Lowest level of an undecomino with free, hard and attractive walls

· · A B
C D E ·
F G H ·
I J K ·

In the union of these 11 unit squares, a particle has the energy ∫|∇ψ|² + ∮αψ², so that ∂ψ/∂n + αψ = 0 on the boundary. Here α = −1 along the left of CFI; α = ∞ (hard, ψ = 0) along the top of CD; and α = 0 (free, or Neumann) on every other wall. Bound the lowest eigenvalue λ, in the continuum, and decide its sign. Also bound s = ∫ψ² over the wall with α = −1, for the normalized ground state.

Bounds are rounded outwards (lower ones down, upper ones up). Gaps and the bounds on s come from the printed numbers.

Along a straight run of squares, the energy per unit probability is at least the lowest level of an interval with the same length and end coefficients.

direction | runs | length | α at the ends | level ≥
along x | AB | 2 | 0, 0 | 0
along x | CDE, FGH, IJK | 3 | −1, 0 | −1.0097
along y | AEHK | 4 | 0, 0 | 0
along y | B | 1 | 0, 0 | 0
along y | CFI, DGJ | 3 | 0, ∞ | 0.2741

No square's two runs are cheaper than E's, so slicing gives λ ≥ −1.0097.

From above, try a piecewise bilinear ψ with these corner values:

 ·  ·  0  0  0
 0  0  0  0  0
 8  3  1  1  ·
14  5  2  1  ·
16  6  2  2  ·

Summed over A to K, ∫|∇ψ|² = (0 + 0 + 244 + 34 + 6 + 406 + 52 + 4 + 556 + 76 + 4)/6 = 691/3 and ∫ψ² = (0 + 0 + 388 + 52 + 12 + 2224 + 298 + 58 + 4060 + 544 + 112)/36 = 1937/9. The integral of ψ² is 1112/3 where α = −1. So λ ≤ −1263/1937 ≤ −0.6520.

Hersch's method gives each shared edge its own number p, and adds p∫ψ² over that edge to the energy on one side and −p∫ψ² on the other, which changes nothing in total. Each square then separates into intervals with these Robin coefficients at their ends (α at walls), and λ is at least the lowest square's level. The table gives each interval's two coefficients and its ground state, with rounded constants and coordinates measured within the square, and adds up the exact levels, each rounded down.

square | x ends: ground state | y ends: ground state | level ≥
A | (0, 0.598): cos(0.704x) | (−0.893, 0): cosh(1.11(1−y)) | 0.4957 − 1.2331 = −0.7374
B | (−0.598, 0): cosh(0.859(1−x)) | (0, 0): 1 | −0.7385
C | (−1, 0.955): cosh(1.01(1−x) + 1.8) | (−0.906, ∞): sin(0.526(1−y)) | −1.0143 + 0.2767 = −0.7376
D | (−0.955, 0.334): cosh(1.08(1−x) + 0.32) | (−0.853, ∞): sin(0.654(1−y)) | −1.1641 + 0.4282 = −0.7359
E | (−0.334, 0): cosh(0.612(1−x)) | (−0.677, 0.893): sinh(0.603(1−y) + 0.82) | −0.3748 − 0.3631 = −0.7379
F | (−1, 0.955): cosh(1.01(1−x) + 1.8) | (−0.301, 0.906): sin(0.525(1−y) + 0.53) | −1.0143 + 0.2756 = −0.7387
G | (−0.955, 0.719): cosh(0.998(1−x) + 0.91) | (−0.294, 0.853): sin(0.509(1−y) + 0.54) | −0.9963 + 0.2590 = −0.7373
H | (−0.719, 0): cosh(0.964(1−x)) | (−0.274, 0.677): sin(0.438(1−y) + 0.57) | −0.9290 + 0.1914 = −0.7376
I | (−1, 0.965): cosh(1.01(1−x) + 1.9) | (0, 0.301): cos(0.523y) | −1.0111 + 0.2730 = −0.7381
J | (−0.965, 0.755): cosh(1.00(1−x) + 0.98) | (0, 0.294): cos(0.517y) | −1.0046 + 0.2673 = −0.7373
K | (−0.755, 0): cosh(0.994(1−x)) | (0, 0.274): cos(0.501y) | −0.9889 + 0.2507 = −0.7382

Hence λ ≥ −0.7387, set by F. Subdividing tightens this. Each row below uses the optimal p on its grid for the lower bound, and Rayleigh–Ritz with piecewise biquadratic functions for the upper one. The best trial state's kinetic energy is 1.22. Graded parts grow as 1:3:5:… from both ends.

parts per side | numbers p | functions | lower | upper | gap/kinetic energy | time
1 | 14 | 56 | −0.7381 | −0.7354 | 0.22% | 6 ms
2 equal | 72 | 200 | −0.73765 | −0.73671 | 0.077% | 20 ms
4 graded | 320 | 752 | −0.73732 | −0.73692 | 0.033% | 30 ms
8 graded | 1344 | 2912 | −0.73716 | −0.73699 | 0.014% | 0.1 s
16 graded | 5504 | 11456 | −0.737084 | −0.737022 | 0.0051% | 0.7 s

The attraction pulls λ below zero, which the bilinear trial state is the first to prove.

If α = −1 is changed to β, the old ground state shows that the new level is at most −0.737022 + (β + 1)s.

β | lower | upper | hence
−1.5 | −1.9771 | −1.9770 | s ≤ 2.49
−1.1 | −0.94329 | −0.94323 | s ≤ 2.07
−0.9 | −0.55254 | −0.55238 | s ≥ 1.84
−0.5 | −0.0340 | −0.0328 | s ≥ 1.40

The best biquadratic trial state has s = 1.95.